Bose–Hubbard model on the stacked kagome lattice at fixed chemical potential: moment bootstrap

Each site of the infinite stacked kagome lattice (kagome layers directly above one another) holds any number of bosons, n = b†b. A site has 4 in-plane bonds and 2 interlayer bonds.
H = −Σ_in-plane (b_i†b_j + h.c.) − Σ_interlayer (b_i†b_j + h.c.) + 10 Σ n_i(n_i − 1) − 7 Σ n_i.
Bound e, the lowest energy per site over all particle numbers.

Bounds and proved ranges are rounded outwards (lower ends down, upper ends up). Gaps come from the rounded bounds.

For a first lower bound, dropping (b_i − b_j)†(b_i − b_j) ≥ 0 from every bond leaves 10n(n − 1) − 13n on each site. For n = 0, 1, 2, … this convex function starts 0, −13, −6, 21, so e ≥ −13.

Trial states give the upper bounds −7.93 from a mean-field product with ⟨n⟩ = 1.01 and |⟨b⟩| = 0.76; −7.98 from a product of clusters of 3 sites.

The bootstrap works with the moments of a large periodic lattice's ground state, which stays a ground state when averaged over the space group, complex conjugation and the global phase. Let 1 be a neighbour of site 0 across an in-plane bond and 2 be a neighbour across an interlayer bond, and average over the choices. Then
e = −7⟨n⟩ + 10⟨b†²b²⟩ − 4⟨b₀†b₁⟩ − 2⟨b₀†b₂⟩.
Minimizing this under constraints that the ground state obeys gives a lower bound. For any operators O, the matrix ⟨O†O′⟩ is positive (positivity), and ⟨[H, O]⟩ = 0 (stationarity). As no O can lower the energy, the matrix G(O, O′) = ½⟨O†[H, O′] + O′†[H, O]⟩ is positive too (stability). For example,
G(b, b) = 7⟨n⟩ − 20⟨b†²b²⟩ + 4⟨b₀†b₁⟩ + 2⟨b₀†b₂⟩
G(b†, b†) = −7 + 33⟨n⟩ + 20⟨b†²b²⟩ − 4⟨b₀†b₁⟩ − 2⟨b₀†b₂⟩
G(n, n) = 4⟨b₀†b₁⟩ + 2⟨b₀†b₂⟩
G(b², b²) = −6⟨b†²b²⟩ − 40⟨b†³b³⟩ + 8⟨b₀†²b₀b₁⟩ + 4⟨b₀†²b₀b₂⟩
G(b†b², b†b²) = −13⟨b†²b²⟩ − 53⟨b†³b³⟩ − 20⟨b†⁴b⁴⟩ + 8⟨b₀†²b₀b₁⟩ + 4⟨b₀†²b₀b₂⟩ + 4⟨b₀†³b₀²b₁⟩ + 2⟨b₀†³b₀²b₂⟩
G(b†², b†²) = 12 + 264⟨n⟩ + 246⟨b†²b²⟩ + 40⟨b†³b³⟩ − 16⟨b₀†b₁⟩ − 8⟨b₀†b₂⟩ − 8⟨b₀†²b₀b₁⟩ − 4⟨b₀†²b₀b₂⟩
G(b, b†b²) = −13⟨b†²b²⟩ − 20⟨b†³b³⟩ + 4⟨b₀†²b₀b₁⟩ + 2⟨b₀†²b₀b₂⟩

The first rung is positivity for the operators 1, b₀², b₀³, and b, b† and n on site 0 and its 6 neighbours. Later rungs add stationarity and stability, which grow with the moments in use, and these groups of operators with their adjoints (not counting any that the first rung has):
hops (12 operators): b_i†b_j, n_j on bonds at site 0
far (36 operators): b within two steps
cubics (62 operators): b_i, n_i b_i, n_i b_j, b_i†b_j² on the hops' bonds
pairs (25 operators): b_i², b_i b_j there
quartics (37 operators): b_i†²b_i², b_i†²b_i b_j, n_i n_j there
integers: ⟨O†(n₀ − m)(n₀ − m − 1)O′⟩ is positive, for m = 0…3 and O of degree 2 or less
Each dual certificate is checked in interval arithmetic. Its residual is controlled by a priori bounds ⟨b†ᵏbᵏ⟩ ≤ 1.7, 1.1, 0.52, 0.36, … for k = 1, 2, …, which follow from G(bᵏ, bᵏ) ≥ 0.

Each row keeps the earlier constraints. Where there was a choice, the first column shows the gap that each candidate would leave, and the best was taken. Gaps to −7.98 are relative to the size of the best trial state's hopping energy, which is 3.51.
gap if added | added | moments | largest matrix | e ≥ | gap | seconds (other candidates excluded)
– | first rung | 15 | 8 | −13.23 | 150% | 0.02
– | stationarity and stability | 28 | 8 | −13.23 | 150% | 0.02
hops 32%, far 150%, cubics 34%, pairs 150%, quartics 114%, integers 143% | hops | 153 | 20 | −9.09 | 32% | 0.1
far 32%, cubics 23%, pairs 27%, quartics 20%, integers 32% | quartics | 372 | 57 | −8.69 | 20% | 0.3
far 20%, cubics 17%, pairs 20%, integers 18% | cubics | 1021 | 57 | −8.56 | 17% | 2
far 13%, pairs 17%, integers 17% | far | 1500 | 57 | −8.43 | 13% | 7
pairs 13%, integers 13% | integers | 1500 | 57 | −8.42 | 13% | 7
– | pairs | 1500 | 57 | −8.41 | 12% | 9
The last rung has 132 stationarity equations. Its gap is 27% without stability, 23%* without quartics, 18% without cubics, 17% without hops, 16% without far, 13% without integers, 13% without stationarity and 13% without pairs. An asterisk means that the solver stalled short of the optimum, and the entry is the best that was certified with those constraints or some of them.

Some optimal moments of the first and last rungs follow. They are uncertified, and quantities at an optimum use their unrounded values. Extremizing a moment on the last rung, with the energy held below the best trial state's, proves a range for it. A dash marks a first-rung moment that isn't in e, or a range that wasn't calculated.
moment | first rung | last rung | proved range
⟨n⟩ | 1.15 | 1.02 | 0.92 to 1.10
⟨b†²b²⟩ | 0.17 | 0.24 | 0.08 to 0.34
⟨b₀†b₁⟩ | 1.15 | 0.61 | 0.31 to 0.71
⟨b₀†b₂⟩ | 1.150 | 0.613 | –
⟨n₀n₁⟩ | – | 1.006 | –
⟨b†³b³⟩ | – | 0.016 | –
At the last optimum, G(b, b†b²)² ≤ G(b, b) G(b†b², b†b²) reads 1.14² ≤ 6.00 × 0.918. The bounds leave open whether the density is exactly 1. Maximizing e under the same constraints, with no trial state, gives e ≤ −6.23. In all, −8.41 ≤ e ≤ −7.98. Fitted to the last rung's moments, the operator A ≈ b₀ + 2.51n₀b₀ − 0.37 Σ_in-plane b_j − 0.32 Σ_interlayer b_j + 0.083n₀ Σ_in-plane b_j + 0.029n₀ Σ_interlayer b_j − 0.21 Σ_in-plane n_j b_j − 0.19 Σ_interlayer n_j b_j has ⟨A†A⟩ = 0.0053 before rounding, against 1.0 for its first term alone, so its square is a nearly tight constraint.

With stationarity, stability, hops, quartics and cubics added, at other chemical potentials:
coefficient of Σ n | e ≥ | trial state's e | ⟨n⟩
3 | −0.77 | −0.57 | 0.23 to 0.54
−2 | −4.00 | −3.49 | 0.62 to 0.97
−12 | −14.13 | −13.55 | 1.04 to 1.42
−17 | −21.10 | −20.36 | 1.30 to 1.72